Onsager's bound for 26 ions in a round harmonic trap

26 classical point ions move in three dimensions: 20 of kind A (charge q = 1, stiffness s = 1) and 6 of kind B (charge q = 1, stiffness s = 8). A pair at distance r has the energy qq′/r, and the trap gives each particle qsρ²/2, where ρ is its distance from the centre. Enclose the lowest energy E₀.

Bounds are rounded outwards (lower ones down, upper ones up). Percentage gaps come from the printed bounds.

Onsager's idea is to smear each charge over a ball of radius a. By Newton's theorem that can only lower the repulsions, and it adds the self-energy 3q²/(5a). The result is a charged fluid, whose energy is convex in its density, so it can't lie below the fluid's equilibrium.

The fluid. A layer that encloses the charge y balances at ρ³ = y/s, and adds (3/2)(sy²)^(1/3) per unit charge, whose integral is 0.9(sy⁵)^(1/3). Stiffer kinds lie inside, with empty gaps between them.
kind | y | ρ | energy
B | 0 to 6 | 0 to 0.909 | 35.661
A | 6 to 26 | 1.817 to 2.962 | 187.537
The total is 223.198.

Smearing also raises a particle's trap energy by (3/10)qsa². The two costs are least at a³ = q/s, when the ball has the fluid's density, and then total 0.9q²/a. The table uses the unrounded a.
kind | a | cost each | cost in all
A | 1 | 0.9 | 18.000
B | 0.5 | 1.8 | 10.800
Subtracting 28.800 gives E₀ ≥ 194.39.

The best of 300 numerical descents gives 194.39 ≤ E₀ ≤ 195.74. Its particles lie at these ρ:
kind | fluid | crystal | 2a | median distance to the nearest particle of any kind
A | 1.82–2.96 | 20 at 2.38–2.39 | 2.00 | 1.88
B | 0.00–0.91 | 6 at 0.59 | 1.00 | 0.84

Overlapping balls account for 2.0% of the gap (uncertified, from unrounded values): 38 AA pairs within 2.00, the closest at 1.87 (under 0.1%) and 12 BB pairs within 1.00, the closest at 0.84 (2.0%). The rest is the smeared crystal's energy above the fluid's. Relative to the correlation energy, 27.46, by which the crystal undercuts the 223.198 of the fluid, the gap is 4.9%. Other shapes, each at its best size, do no better:
smearing | lower bound | gap
hollow spheres | 192.95 | 10%
Gaussian clouds | 193.42 | 8.4%
balls of one radius, 0.726 | 190.95 | 17%

By the virial theorem the trap holds a third of E₀, so in any ground state its energy is between 64.79 and 65.25.